Delsarte–Yudin and Cohn–Woo three-point bounds for 5 axes on ℝP² with the Riesz repulsion 1/r²

N = 5 undirected axes in ℝ³ act as classical particles. Two at an angle θ have the distance r = sin θ. The energy E sums 1/r² over all 10 pairs, and E₀ is its minimum.

Bounds are rounded outwards (lower ones down, upper ones up) after allowing for numerical error, which can move even a round value. The percentages that pairs and triples leave or close come from the printed bounds.

With t = cos²θ, a pair has f(t) = 1/(1 − t). The zonal polynomials of ℝP² are P₁ = (3t − 1)/2, P₂ = (35t² − 30t + 3)/8, P₃ = (231t³ − 315t² + 105t − 5)/16, P₄ = (6435t⁴ − 12012t³ + 6930t² − 1260t + 35)/128, … By the addition theorem, each structure factor S_k = 1 + (2/5) Σ_pairs P_k(t) is a sum of squares. For h = Σ c_k P_k,
E = 12.5 c₀ − 2.5 h(1) + Σ_pairs (f − h) + 2.5 Σ_(k≥1) c_k S_k,
so E₀ ≥ 12.5 c₀ − 2.5 h(1) if h ≤ f and c₁, c₂, … ≥ 0.

Where should h touch f? The uniform moments are ⟨t^j⟩ = 1/3, 1/5, … If S₁ to S_m vanished, a particle's 4 partners would have Σ t^j = 5⟨t^j⟩ − 1 = 2/3, 0, … up to j = m. Rule m, the Gauss or Radau quadrature for these sums, puts w partners at each root t of a polynomial. As f's derivatives are nonnegative, its Hermite interpolant there is an h ≤ f. Each has c_k ≥ 0, and proves E₀ ≥ 2.5 Σ w f. The last column is the rule's own 1 + Σ w P_(m+1)(t), which no real configuration can make negative. All entries are calculated from the unrounded t and w.
m | polynomial | t (w) | f(t) | lower bound | S_(m+1)
1 | 6t − 1 | 1/6 (4) | 1.200 | 11.999 | 0.49
At m = 2, the rule has a root outside (0, 1). Rule 1 has S₃ = 2.2, S₄ = −0.036, S₅ = 1.3, S₆ = 1.5, S₇ = 0.14. Imposing S_k ≥ 0 up to k = 12 gives 12.004.

The tangent at t = 0.2 is, to 4 decimals,
h = 1.25 + 1.5625(t − 0.2)
= 0.9375 + 1.5625t
= 1.4583 + 1.0417 P₁.
Here f − h = (t − 0.2)² f⁽²⁾(ξ)/2 ≥ 0, h(1) = 2.5 and E₀ ≥ 11.97.

Rule 1 needs equiangular axes with Σ_z (x·z)(z·y) = (5/3) x·y. Among the 3 triangles on a pair, positive minus negative products of cosines would number (−1/3)/√t = −0.8165, so 1.0918 would be positive, which isn't an integer. About one particle, each of its partners would see others at azimuthal cosines 0.29 (×1.092), −0.69 (×1.908), so (from the unrounded values) their structure factors on S¹ would start 0, 0, 1.6, −0.48, 3.26, 1.48, first negative at k = 4.

For three distinct particles x, y, z let u = x·y, v = x·z, p = y·z − uv and q = (1 − u²)(1 − v²). The zonal polynomials of the azimuths about x become Q₀ = 1, Q₁ = p, Q₂ = 2p² − q, Q₃ = 4p³ − 3pq, Q₄ = 8p⁴ − 8p²q + q², Q₅ = 16p⁵ − 20p³q + 5pq², … Averaged over triples, for i, j of the parity of k, M_k[i, j] = 3⟨u^i v^j Q_k⟩ + ⟨u^(i+j) (1 − u²)^k⟩ is positive semidefinite, by the same addition theorem, and the Gram determinant requires q ≥ p². A semidefinite program adds this up to total degree D, and interval arithmetic verifies its bound.
D | moments | nearest shells t (w) with w > 0.06, uncertified | lower bound | seconds
8 | 14 | 0 (0.3), 0.18 (3.6), 0.37 (0.1) | 12.065 | 0.2
12 | 33 | 0 (0.2), 0.12 (1.2), 0.2 (2.5), 0.36 (0.1) | 12.084 | 0.3
16 | 63 | 0.01 (0.4), 0.18 (3.5), 0.3 (0.2) | 12.089 | 0.9
20 | 107 | 0.0006 (0.3), 0.05 (0.1), 0.17 (2.6), 0.23 (0.9), 0.32 (0.1) | 12.090 | 5.8
At D = 16 the partners aren't all resolved into sharp shells. Each t is a group's mean, and the rms spread about the means is 0.03.

The best of 1000 numerical descents has, numerically, the point group D5d and the same distances around every particle. Its pairs lie at t = 0.086 (×5), 0.256 (×5), where f = 1.094, 1.345 (at the unrounded t). Its verified energy gives 12.090 ≤ E₀ ≤ 12.192. Pairs alone leave 1.5% of the upper bound. Triples close 32.4% of that at D = 8, 42.6% at D = 12, 45.2% at D = 16 and 45.7% at D = 20, leaving 0.84%.

At D = 8 the gain over pairs (uncertified) falls to 35% without M₁, under 1% without M₂ and under 1% without M₄. It stays above 95% without any one of q ≥ p², M₀ and M₃. At D = 20, S₁ to S₅ are 0.011, 0.54, 2.0, 0.31, 0.97 in the relaxed optimum and 0.026, 0.57, 1.9, 0.43, 1.1 in the trial. On the trial, the certificate's slack comes from M₄ (57%), penalized triangles (24%), M₇ (9%) and smaller terms (10%). No pair's slack can exceed the gap, so interval bounds on it show that a ground state has every r ≥ 0.33.